The anatomy of a DQG certificate for thiazyl fluoride (FSN) with N–S–F at 180°, (8e, 7o)

The model geometry is Cs, with these bond lengths in Å: N–S 1.45; S–F 1.67. Angle: F–S–N 116°. From there the angle N–S–F is set to 180°. H is the Coulomb Hamiltonian of 8 electrons in the 7 natural orbitals of a ¹A′ CASSCF/cc-pVDZ solution, with 12 inner orbitals (10 a′, 2 a″) kept full. This finite model is defined by its integrals in double precision, and its lower bounds say nothing about the continuum.

Orbitals (Cs labels; main atomic weights):
1 (a′): σ(N–S); N 2p 55%, S 3s 23%
2 (a′): mixed; S 3p 24%, N 2p 23%, N 2s 21%
3 (a′), 4 (a″): π(N–S); N 2p 48%, S 3p 47%
5 (a′), 6 (a″): π*(N–S); N 2p 51%, S 3p 45%
7 (a′): σ*(N–S); S 3p 47%, N 2p 18%, non-valence 12%

The determinant Φ with occupations |2222000⟩ lies at −551.2247 hartree. E is H's lowest singlet eigenvalue, in millihartree (mEh) from there, and −E will be called the correlation energy. Which spin and symmetry blocks of the D, Q and G conditions carry the lower bound, and which squares hold its slack?

Energy bounds are rounded outwards (lower ones down, upper ones up). The gaps and percentages that follow come from the printed numbers, except the channels' shares in Φ and Ψ, which are rounded to add up to 100%.

⟨H⟩ is linear in the one- and two-electron density matrices (the moments), so its minimum under conditions that every state obeys is a lower bound, here certified in interval arithmetic. The minimizing moments are called the optimum. With annihilators a, occupations n = a†a and their total N, ⟨B†B⟩ ≥ 0 for any linear combination B of monomials aa (D), a†a† (Q) or a†a (G). For aaa (T1) or a†aa (T2), the three-electron terms cancel in ⟨B†B + BB†⟩ ≥ 0. T2′ is ⟨B†B + CC†⟩ ≥ 0, where C is of type a†aa and B adds single annihilators to it. The moments are spin-invariant, and obey the sum rules ⟨X(N − 8)⟩ = ⟨XS_z⟩ = 0 for X = 1 or a†a. So the 8 electrons form 10 singlet and 18 triplet pairs, and the 6 holes 6 and 9. The singlet operators are P(p,q) = (a_p↑a_q↓ + a_q↑a_p↓)/√2, P(p,p) = a_p↑a_p↓ and C(p,q) = (a†_p↑a_q↑ + a†_p↓a_q↓)/√2, and the triplets are represented by R(p,q) = a_p↑a_q↑ and M(p,q) = a†_p↑a_q↓. Each condition thus splits into a singlet and a triplet channel, which are matrices with a row for each operator.

Full CI (260 ¹A′ functions) gives a state Ψ with the leading weights |2222000⟩ 0.905, |2211110⟩ 0.023, |2202200⟩ 0.020, |2220020⟩ 0.020, |2112101⟩ 0.0060, |2121011⟩ 0.0060 and occupations 1.988, 1.969, 1.922, 1.922, 0.088, 0.088, 0.024. Ψ proves E ≤ −141.278 and is numerically exact, so a lower bound's gap to that is its own slack. DQG gives E ≥ −149.23 in 0.1 s, a gap of 7.952 mEh, or 5.6% of the correlation energy.

The multipliers found write H − L = Σ w B†B, with L the bound and w ≥ 0 in mEh, up to the sum rules and the spin average. So in Φ the squares add up to −L = 149.23 mEh. These are the largest, with the leading terms of each normalized B (all such details are uncertified).
block | terms of B that annihilate Φ | its other terms | w | ⟨B†B⟩ in Φ | product
G singlet A′ | 0.68 C(2,7) − 0.39 C(3,5) + 0.39 C(4,6) + … | −0.19 C(5,3) + 0.19 C(6,4) + 0.10 C(7,2) + 0.08 C(1,1) − 0.05 C(7,1) + … | 1284 | 0.081 | 104
Q singlet A′ | 0.66 P†(1,2) + 0.54 P†(1,1) + 0.50 P†(2,2) + … | 0.09 P†(5,5) + 0.09 P†(6,6) + 0.03 P†(7,7) | 788 | 0.016 | 12.6
G triplet A′ | 0.62 M(2,7) − 0.46 M(1,7) − 0.41 M(3,5) + … | 0.10 M(5,3) − 0.10 M(6,4) − 0.06 M(7,2) + 0.03 M(7,1) | 403 | 0.024 | 9.67
G singlet A′ | 0.52 C(3,5) − 0.52 C(4,6) + 0.50 C(2,7) + … | −0.11 C(1,1) + 0.10 C(5,3) − 0.10 C(6,4) − 0.05 C(7,2) + 0.05 C(3,3) + … | 395 | 0.024 | 9.48
That is 91% of the sum.

In Ψ they add up to the gap, and the bound would be exact if every B annihilated Ψ. These are the largest there.
block | terms of B that annihilate Φ | its other terms | w | ⟨B†B⟩ in Ψ | product
G singlet A′ | 0.68 C(2,7) − 0.39 C(3,5) + 0.39 C(4,6) + … | −0.19 C(5,3) + 0.19 C(6,4) + 0.10 C(7,2) + 0.08 C(1,1) − 0.05 C(7,1) + … | 1284 | 0.0011 | 1.41
G singlet A′ | 0.52 C(3,5) − 0.52 C(4,6) + 0.50 C(2,7) + … | −0.11 C(1,1) + 0.10 C(5,3) − 0.10 C(6,4) − 0.05 C(7,2) + 0.05 C(3,3) + … | 395 | 0.0023 | 0.909
G singlet A′ | 0.69 C(3,5) + 0.69 C(4,6) + 0.12 C(5,5) + … | 0.11 C(3,3) − 0.11 C(4,4) | 166 | 0.0031 | 0.515
G singlet A″ | 0.69 C(3,6) − 0.69 C(4,5) + 0.12 C(5,6) + … | none above 0.01 | 166 | 0.0031 | 0.515
That is 42% of the sum.

Each channel's share of those two sums, over all its squares before rounding, and the bound without it:
channel | rows | in Φ | in Ψ | E ≥ without it | factor on the gap
D singlet | 28 | 4% | 4% | −153.42 | ×1.53
D triplet | 21 | < 1% | 5% | −149.75 | ×1.07
Q singlet | 28 | 11% | 5% | −165.7 | ×3.07
Q triplet | 21 | < 1% | 4% | −150.67 | ×1.18
G singlet | 49 | 77% | 68% | −795 | ×82.2
G triplet | 49 | 8% | 14% | −160.46 | ×2.41

Without the G singlet, the optimum violates G, for example on orbitals 3, 4 [π(N–S)] and 5, 6 [π*(N–S)]. Take B₁ = a†₅↓a₃↓, B₂ = a†₆↓a₄↓ and B₃ = a†₃↑a₅↑.
rounded mean of | Ψ | optimum
B₁†B₁ = n₃↓(1−n₅↓) = n₃↓ − n₃↓n₅↓ | 0.954 | 0.826
B₂†B₂ = n₄↓(1−n₆↓) = n₄↓ − n₄↓n₆↓ | 0.954 | 0.826
B₃†B₃ = (1−n₃↑)n₅↑ = n₅↑ − n₃↑n₅↑ | 0.037 | 0.172
B₁†B₂ = a†₃↓a₅↓a†₆↓a₄↓ = −a†₃↓a†₆↓a₅↓a₄↓ | −0.029 | −0.002
B₁†B₃ = a†₃↓a₅↓a†₃↑a₅↑ = a†₃↑a†₃↓a₅↓a₅↑ | −0.144 | −0.375
B₂†B₃ = a†₄↓a₆↓a†₃↑a₅↑ = a†₃↑a†₄↓a₆↓a₅↑ | 0.090 | 0.374
For B = B₁ − B₂ + 2B₃, the last column gives ⟨B†B⟩ = 0.826 + 0.826 + 4×0.172 + 2×0.002 − 4×0.375 − 4×0.374 = −0.652, against 1.178 in Ψ.

Without the Q singlet, the optimum violates Q, for example on orbitals 1 [σ(N–S)], 3 [π(N–S)] and 5 [π*(N–S)]. Take B₁ = a†₅↑a†₅↓, B₂ = a†₃↑a†₃↓ and B₃ = a†₁↑a†₁↓.
rounded mean of | Ψ | optimum
B₁†B₁ = (1−n₅↑)(1−n₅↓) = 1 − n₅↑ − n₅↓ + n₅↑n₅↓ | 0.940 | 0.932
B₂†B₂ = (1−n₃↑)(1−n₃↓) = 1 − n₃↑ − n₃↓ + n₃↑n₃↓ | 0.023 | 0.027
B₃†B₃ = (1−n₁↑)(1−n₁↓) = 1 − n₁↑ − n₁↓ + n₁↑n₁↓ | 0.003 | 0.004
B₁†B₂ = a₅↓a₅↑a†₃↑a†₃↓ = a†₃↑a†₃↓a₅↓a₅↑ | −0.144 | −0.172
B₁†B₃ = a₅↓a₅↑a†₁↑a†₁↓ = a†₁↑a†₁↓a₅↓a₅↑ | −0.032 | −0.083
B₂†B₃ = a₃↓a₃↑a†₁↑a†₁↓ = a†₁↑a†₁↓a₃↓a₃↑ | 0.006 | −0.018
For B = B₁ + 3B₂ + 3B₃, the last column gives ⟨B†B⟩ = 0.932 + 9×0.027 + 9×0.004 − 6×0.172 − 6×0.083 − 18×0.018 = −0.643, against 0.226 in Ψ.

Without the G triplet, the optimum violates G, for example on orbitals 1 [σ(N–S)] and 2 [mixed]. For B = a†₁↑a₂↓, B†B = (1−n₁↑)n₂↓ = n₂↓ − n₁↑n₂↓ has the mean 0.004 in Ψ, but −0.002 in that optimum.

Without the D singlet, the optimum violates D, for example on orbitals 3 [π(N–S)] and 5, 6 [π*(N–S)]. Take B₁ = a₃↓a₃↑, B₂ = a₅↓a₅↑ and B₃ = a₆↓a₆↑.
rounded mean of | Ψ | optimum
B₁†B₁ = n₃↑n₃↓ | 0.945 | 0.945
B₂†B₂ = n₅↑n₅↓ | 0.028 | 0.027
B₃†B₃ = n₆↑n₆↓ | 0.028 | 0.027
B₁†B₂ = a†₃↑a†₃↓a₅↓a₅↑ | −0.144 | −0.163
B₁†B₃ = a†₃↑a†₃↓a₆↓a₆↑ | −0.018 | −0.025
B₂†B₃ = a†₅↑a†₅↓a₆↓a₆↑ | 0.009 | −0.014
For B = B₁ + 4B₂ + 2B₃, the last column gives ⟨B†B⟩ = 0.945 + 16×0.027 + 4×0.027 − 8×0.163 − 4×0.025 − 16×0.014 = −0.143, against 0.425 in Ψ.

Without the Q triplet, the optimum violates Q, for example on orbitals 3, 4 [π(N–S)] and 5, 6 [π*(N–S)]. Take B₁ = a†₃↑a†₅↑ and B₂ = a†₄↑a†₆↑.
rounded mean of | Ψ | optimum
B₁†B₁ = (1−n₃↑)(1−n₅↑) = 1 − n₃↑ − n₅↑ + n₃↑n₅↑ | 0.0020 | −0.0009
B₂†B₂ = (1−n₄↑)(1−n₆↑) = 1 − n₄↑ − n₆↑ + n₄↑n₆↑ | 0.0020 | −0.0009
B₁†B₂ = a₅↑a₃↑a†₄↑a†₆↑ = a†₄↑a†₆↑a₅↑a₃↑ | 0.0012 | 0.0029
The last column's −0.0009 for B₁ is already impossible, and the cross term makes it worse. For B = B₁ − B₂, ⟨B†B⟩ = −0.0009 − 0.0009 − 2×0.0029 = −0.0076, against 0.0016 in Ψ.

Dropping a single symmetry block of G gives these lower bounds, and factors on the gap.
symmetry | rows | singlet | triplet
A′ | 29 | −795 (×82.2) | −160.40 (×2.40)
A″ | 20 | −156.05 (×1.86) | −149.36 (×1.02)

Adding three-index channels to DQG, one at a time:
added | rows | E ≥ | gap closed | seconds
T1 doublet | 112 | −146.59 | 33% | 0.2
T1 quartet | 35 | −148.67 | 7.0% | 0.1
T2′ doublet | 350 | −142.386 | 86% | 1.0
T2′ quartet | 147 | −146.21 | 38% | 0.2
all four | 644 | −142.386 | 86% | 1.3